The best order of 7 unequal ions in a quartic well

7 classical particles move on the x axis: 2 of kind A (charge q = 1, trap energy 0.25x⁴), 1 of kind B (charge q = 2, trap energy 0.5x⁴), 3 of kind C (charge q = 4, trap energy x⁴) and 1 of kind D (charge q = 6, trap energy 1.5x⁴). A pair at distance r adds qq′/r. Find the order in the ground state, and enclose its energy E₀.

Bounds, including the cost of other orders, are rounded outwards (lower ones down, upper ones up), and the closest rival's energy down and its slack up. Percentages come from the printed bounds.

In a fixed order each pair energy is convex in x′ − x, so it lies above its tangent at trial positions, a constant force qq′/r². The particles then decouple. With G the net force on one from the others, minimizing qx⁴/4 − Gx gives E ≥ E_trial − Σ [qx⁴/4 − Gx + ¾(G⁴/q)^(1/3)] for that whole order. Take ACCBCDA at −2.366, −1.737, −0.892, −0.168, 0.57, 1.578, 2.335. For each later particle, a row gives the distance, the pair energy and the force on that particle.
A₁ | 0.629, 6.3593, 10.1102 | 1.474, 2.713704, 1.841 | 2.198, 0.909918, 0.414 | 2.936, 1.362398, 0.464 | 3.944, 1.521298, 0.3857 | 4.701, 0.212721, 0.0453
C₂ | 0.845, 18.934911, 22.4082 | 1.569, 5.098789, 3.2497 | 2.307, 6.935414, 3.0062 | 3.315, 7.239819, 2.184 | 4.072, 0.982318, 0.2412
C₃ | 0.724, 11.049724, 15.262 | 1.462, 10.943912, 7.4856 | 2.47, 9.716599, 3.9338 | 3.227, 1.239541, 0.3841
B₄ | 0.738, 10.840108, 14.6885 | 1.746, 6.872852, 3.9363 | 2.503, 0.799041, 0.3192
C₅ | 1.008, 23.809524, 23.6206 | 1.765, 2.266289, 1.284
D₆ | 0.757, 7.926024, 10.4703
particle | G | qx³ | slack
A₁ | −13.2602 | −13.2448 | 7.09×10⁻⁶
C₂ | −20.9791 | −20.9633 | 3.45×10⁻⁶
C₃ | −2.8163 | −2.8389 | 2.69×10⁻⁵
B₄ | −0.0183 | −0.0095 | 0.000195
C₅ | 0.7397 | 0.7408 | 1.47×10⁻⁷
D₆ | 23.5901 | 23.5761 | 2.18×10⁻⁶
A₇ | 12.7441 | 12.7309 | 5.29×10⁻⁶
The rows' pair energies sum to 13.079339 + 39.191251 + 32.949776 + 18.512001 + 26.075813 + 7.926024, and the trap adds 34.409093. The minimum for ACCBCDA is therefore in [172.14305, 172.14330].

trial for ACCBCDA | lower | upper | gap/E₀
equal spacing 0.8 from −2.5, matched to the equilibrium | 128 | 175 | 27%
equilibrium rounded to 0.1 | 164.0 | 172.5 | 4.9%
equilibrium rounded to 0.01 | 171.99 | 172.15 | 0.093%
equilibrium rounded to 0.001 | 172.14305 | 172.14330 | 0.00015%

The closest rival, ACCCBDA, taken at −2.367, −1.738, −0.889, 0.017, 0.752, 1.577, 2.333, has the unbalanced forces −0.02, 0.002, 0.044, −0.025, −0.006, −0.02, 0.018, so it can't go below its energy less its slack, 172.2083 − 0.0041 = 172.2042. Certifying all 210 orders (up to reflection) at their equilibria, in interval arithmetic, took 0.4 s. The table has the lowest 14 and the highest two.
rank | order | spacings | E, at least
1 | ACCBCDA | 0.63, 0.85, 0.72, 0.74, 1.01, 0.76 | 172.14328
2 | ACCCBDA | 0.63, 0.85, 0.91, 0.73, 0.83, 0.76 | 172.2083
3 | ADCACCB | 0.76, 1.01, 0.62, 0.61, 0.85, 0.70 | 172.402
4 | ACCCADB | 0.63, 0.85, 0.91, 0.62, 0.72, 0.83 | 172.420
5 | ACCACDB | 0.63, 0.85, 0.61, 0.62, 1.03, 0.83 | 172.470
6 | ADACCCB | 0.76, 0.70, 0.61, 0.92, 0.86, 0.70 | 172.474
7 | ACBCCDA | 0.63, 0.68, 0.70, 0.92, 1.01, 0.76 | 172.544
8 | ADACBCC | 0.75, 0.70, 0.60, 0.72, 0.71, 0.84 | 172.614
9 | ADBCACC | 0.75, 0.82, 0.72, 0.60, 0.59, 0.84 | 172.656
10 | ABCCCDA | 0.47, 0.67, 0.88, 0.93, 1.02, 0.76 | 172.669
11 | ADCCACB | 0.76, 1.01, 0.92, 0.59, 0.57, 0.70 | 172.722
12 | ACCBDCA | 0.63, 0.85, 0.74, 0.88, 0.99, 0.63 | 172.725
13 | ADCABCC | 0.75, 1.00, 0.59, 0.45, 0.69, 0.84 | 172.743
14 | ADBACCC | 0.75, 0.80, 0.45, 0.59, 0.88, 0.85 | 172.749
209 | BAACDCC | 0.42, 0.32, 0.54, 1.04, 1.05, 0.86 | 175.28
210 | CAABDCC | 0.54, 0.32, 0.42, 0.83, 1.03, 0.85 | 175.39
The first equilibrium's energy is at most 172.14329. So 172.14328 ≤ E₀ ≤ 172.14329, and the ground state is ACCBCDA. Any inequivalent order costs at least 0.065 more, about 0.038% of E₀.